A conformal image of the disc, of degree 13 and with twofold symmetry

The region is the image of |z| < 1 under f = z + z³/3 + z⁵/5 + z⁷/7 + z⁹/9 + z¹¹/11 + 3z¹³/52. Bound the lowest eigenvalue λ of the continuum −∇² with a hard wall.

Bounds are rounded outwards (lower ones down, upper ones up). Gaps and percentages come from the printed bounds.

Here f′ = 1 + z² + z⁴ + z⁶ + z⁸ + z¹⁰ + 3z¹²/4. As (1 − z²)f′ = 1 − z¹²/4 − 3z¹⁴/4 has a positive real part, f is close-to-convex and so one-to-one (Kaplan). Pulled back to the disc, with z = r exp(iθ), the problem is −∇²ψ = λ|f′|²ψ. The area is π(1 + 1/3 + 1/5 + 1/7 + 1/9 + 1/11 + 9/208) ≤ 1.92148π, so with j = 2.4048255…, Faber–Krahn gives λ ≥ j²/1.92148 ≥ 3.009. The trial state 1 − r² gives λ ≤ 1/(1/6 + 1/60 + 1/210 + 1/504 + 1/990 + 1/1716 + 3/14560) ≤ 5.212. The torsion function solves −∇²w₁ = |f′|² term by term:

source | term of w₁ | ∫source×w₁/π
1 | (1 − r²)/4 | 0.16408
r⁴ | (1 − r⁶)/36 | 0.03027
r⁸ | (1 − r¹⁰)/100 | 0.01281
r¹² | (1 − r¹⁴)/196 | 0.00712
r¹⁶ | (1 − r¹⁸)/324 | 0.00455
r²⁰ | (1 − r²²)/484 | 0.00316
9r²⁴/16 | 9(1 − r²⁶)/10816 | 0.00131
2r² × cos 2θ | (r² − r⁴)/6 × cos 2θ | 0.02622
2r⁶ × cos 2θ | (r² − r⁸)/30 × cos 2θ | 0.01142
2r¹⁰ × cos 2θ | (r² − r¹²)/70 × cos 2θ | 0.00646
2r¹⁴ × cos 2θ | (r² − r¹⁶)/126 × cos 2θ | 0.00417
2r¹⁸ × cos 2θ | (r² − r²⁰)/198 × cos 2θ | 0.00292
3r²²/2 × cos 2θ | 3(r² − r²⁴)/1144 × cos 2θ | 0.00163
2r⁴ × cos 4θ | (r⁴ − r⁶)/10 × cos 4θ | 0.00740
2r⁸ × cos 4θ | (r⁴ − r¹⁰)/42 × cos 4θ | 0.00419
2r¹² × cos 4θ | (r⁴ − r¹⁴)/90 × cos 4θ | 0.00271
2r¹⁶ × cos 4θ | (r⁴ − r¹⁸)/154 × cos 4θ | 0.00190
3r²⁰/2 × cos 4θ | (r⁴ − r²²)/312 × cos 4θ | 0.00105
2r⁶ × cos 6θ | (r⁶ − r⁸)/14 × cos 6θ | 0.00290
2r¹⁰ × cos 6θ | (r⁶ − r¹²)/54 × cos 6θ | 0.00187
2r¹⁴ × cos 6θ | (r⁶ − r¹⁶)/110 × cos 6θ | 0.00131
3r¹⁸/2 × cos 6θ | 3(r⁶ − r²⁰)/728 × cos 6θ | 0.00072
2r⁸ × cos 8θ | (r⁸ − r¹⁰)/18 × cos 8θ | 0.00127
2r¹² × cos 8θ | (r⁸ − r¹⁴)/66 × cos 8θ | 0.00088
3r¹⁶/2 × cos 8θ | 3(r⁸ − r¹⁸)/520 × cos 8θ | 0.00049
2r¹⁰ × cos 10θ | (r¹⁰ − r¹²)/22 × cos 10θ | 0.00053
3r¹⁴/2 × cos 10θ | (r¹⁰ − r¹⁶)/104 × cos 10θ | 0.00029
3r¹²/2 × cos 12θ | 3(r¹² − r¹⁴)/104 × cos 12θ | 0.00012

The last column adds up to m₁ ≤ 0.30375. The disc with the same torsional rigidity πm₁ has a lower level (Kohler-Jobin), so λ ≥ j²/√(8m₁) ≥ 3.7099. Iterate −∇²wₙ₊₁ = |f′|²wₙ exactly, with mₙ = ∫|f′|²wₙ/π and m₀ = area/π. Then wₙ has the energy m₂ₙ₋₁/m₂ₙ, an upper bound, and the variance m₂ₙ₋₂/m₂ₙ − (m₂ₙ₋₁/m₂ₙ)². From below, Payne–Rayner's (∫ψ)² ≥ (4π/λ)∫ψ² gives λ²ⁿ⁺¹ ≥ 4/m₂ₙ, and Temple can use λ₂ ≥ 6.01, twice Faber–Krahn's bound (Krahn–Szegő).

n | m₂ₙ₋₁ | m₂ₙ | variance | Payne–Rayner | Temple | upper | Temple's gap/upper | time so far
1 | 0.30374 | 0.063252 | 7.32 | 3.9840 | no bound | 4.803 | – | 9 ms
2 | 0.013619 | 0.0029572 | 0.18 | 4.2289 | 4.477 | 4.606 | 2.8% | 60 ms
3 | 0.00064407 | 0.00014046 | 0.027 | 4.3287 | 4.566 | 4.5855 | 0.43% | 0.2 s

The best mixtures of the first two, three and four iterates put λ in [4.507, 4.593], [4.5766, 4.5809] and [4.580641, 4.580672]. Against the last upper bound, Faber–Krahn is 34% too low, and Kohler-Jobin 19%.